A donor in an oblate valley and a parabolic well

The masses along x, y and z are 1, 1 and 0.5. In effective atomic units H = ½p_x² + ½p_y² + p_z² + z² − 1/r. Enclose E, the lowest level with L_z = m = 2 and even parity under z → −z, in the 3D continuum.

Bounds are rounded outwards (lower ones down, upper ones up). Gaps and percentages come from the printed numbers.

Without the attraction the spectrum starts at E₀ = 1, the zero-point energy of the well.

Lowering every inverse mass to 1 and dropping the harmonic term leaves a Coulomb level with n = 3, so E ≥ −1/(2·1·3²) ≥ −0.05556. From above, the trial function r² e^(−λr) with nℓ = 3d has ⟨H⟩ = (4/7)λ² − (1/3)λ + 2/λ², and λ = 1.4 gives E ≤ 1.67375.

To prove E ≥ ε, show that H − ε has no negative eigenvalue. For a share t of the kinetic energy, write H − ε = [t(p² + λ²)/2 − 1/r] + W. The bracket is diagonal in the Sturmians, which are Coulomb functions with the common exponent λ and ⟨1/r⟩ = 1. Its entries are tλn − 1, with n = radial nodes + ℓ + 1, so only the first few are negative. W is a sum of squares ‖Xψ‖². Projecting each Xψ on a few Sturmians can only lower it, and leaves a finite matrix (Bazley–Fox).

Take t = 1, λ = 0.27 and ε = 0.46354, so that W = 0.5|p_z − iz|² + 0.5z² + 0.00001 in this sector, where |X|² means X†X. Drop the last term, which is positive. Let c₁ to c₈ be ψ's coefficients on (nℓ) = 3d, 4d, 5d, 5g, 6d, 6g, 7d, 7g. The bracket is nonnegative on all others, and on these it gives
  −0.19c₁² + 0.08c₂² + 0.35c₃² + 0.35c₄² + 0.62c₅² + 0.62c₆² + 0.89c₇² + 0.89c₈².
Projected on n ≤ 5, the term in |p_z − iz|² adds
  146.916(c₁ − 1.25503c₂ + 0.683201c₃ + 1.96078c₄ − 0.143727c₅ − 0.625189c₆ + 0.00168439c₇ + 0.00588866c₈)²
  + 218.493(c₂ − 1.63578c₃ − 1.03467c₄ + 1.00920c₅ + 2.18404c₆ − 0.223215c₇ − 0.780367c₈)².
The term in z² adds
  152.416(c₁ − (√6/2)c₂ + (√21/7)c₃ + (5√7/7)c₄ − (√14/28)c₅ − (√70/14)c₆)²
  + 228.624(c₂ − (3√14/7)c₃ − (10√42/63)c₄ + (3√21/14)c₅ + 2.11445c₆ − (√21/21)c₇ − (√2310/63)c₈)².
The sum has the diagonal 299, 907, 1307, 1585, 449, 2177, 22.7, 267. Eliminating c₈ down to c₁ gives the pivots 267, 0.963, 116, 1.00, 38.9, 0.593, 0.244, 0.0050. With no negative pivots, E ≥ 0.46354.

Now every square is projected on n ≤ N + 1 and ℓ ≤ max ℓ + 1. The upper bound is Rayleigh–Ritz's on n ≤ N, with its own λ, and both are checked in interval arithmetic.
N | max ℓ | functions | λ | t | lower | upper | gap/binding | seconds, given λ
3 | 2 | 1 | 1.1 | 0.16 | 0.823 | 1.68 | 11 | 0.03
4 | 3 | 2 | 1.2 | 0.12 | 0.853 | 1.59 | 9.5 | 0.02
5 | 4 | 4 | 1.1 | 0.12 | 0.867 | 1.25 | 4.9 | 0.03
7 | 6 | 9 | 1.1 | 0.097 | 0.892 | 1.11 | 2.8 | 0.03
9 | 8 | 16 | 1.5 | 0.058 | 0.904 | 1.03 | 1.6 | 0.03
12 | 11 | 30 | 1.5 | 0.053 | 0.9131 | 0.987 | 0.95 | 0.03
16 | 15 | 56 | 1.5 | 0.05 | 0.9187 | 0.951 | 0.42 | 0.03
22 | 19 | 108 | 2 | 0.031 | 0.9208 | 0.936 | 0.20 | 0.05
30 | 23 | 198 | 2.5 | 0.021 | 0.92148 | 0.9282 | 0.086 | 0.07
42 | 29 | 378 | 3 | 0.015 | 0.92169 | 0.9240 | 0.030 | 0.2
57 | 37 | 684 | 3 | 0.015 | 0.92173 | 0.92224 | 0.0066 | 0.9
The binding energy obeys 0.07776 ≤ E₀ − E ≤ 0.07827, and relative gaps use its lower end. The earlier lower bounds fall short of the best upper one by 1260% (heaviest mass) and 590% (the worked projection).

At N = 30 and ε = 0.92148, W = 0.4895(p_x² + p_y²) + 0.9895|p_z − iz|² + 0.0105z² + 0.002395. Without the term in p_x² + p_y², the bound is −0.4; without |p_z − iz|², the bound is 0.9210; without z², the bound is 0.9163.

Keeping only the lowest angular momenta, at N = 30 and the same λ, with t searched afresh:
max ℓ | its weight in ψ at N = 57 (uncertified) | lower | upper
2 | 0.4762 | 0.78 | 1.57
4 | 0.2275 | 0.836 | 1.22
6 | 0.1291 | 0.865 | 1.09
8 | 0.0735 | 0.887 | 1.03
10 | 0.0415 | 0.902 | 0.986

The best Ritz function's moments (uncertified), with the first trial's in brackets, are ⟨1/r⟩ ≈ 0.157 (0.467), ⟨x² + y²⟩ ≈ 63.8 (6.12), ⟨z²⟩ ≈ 0.500 (1.02), ⟨p_x² + p_y²⟩ ≈ 0.157 (1.68) and ⟨p_z²⟩ ≈ 0.500 (0.280).

Other levels, bounded the same way:
sector | level | lower | upper | level − E ≥ | ≤
m = 0, even in z | 1 | 0.279120 | 0.279178 | −0.643120 | −0.642552
m = 1, even in z | 1 | 0.805482 | 0.805497 | −0.116758 | −0.116233

Varying the coefficient of z²:
coefficient of z² | E₀ | binding at least | at most
0.16 | 0.4 | 0.076290 | 0.076333
0.64 | 0.8 | 0.0769 | 0.0780
1 | 1 | 0.07776 | 0.07827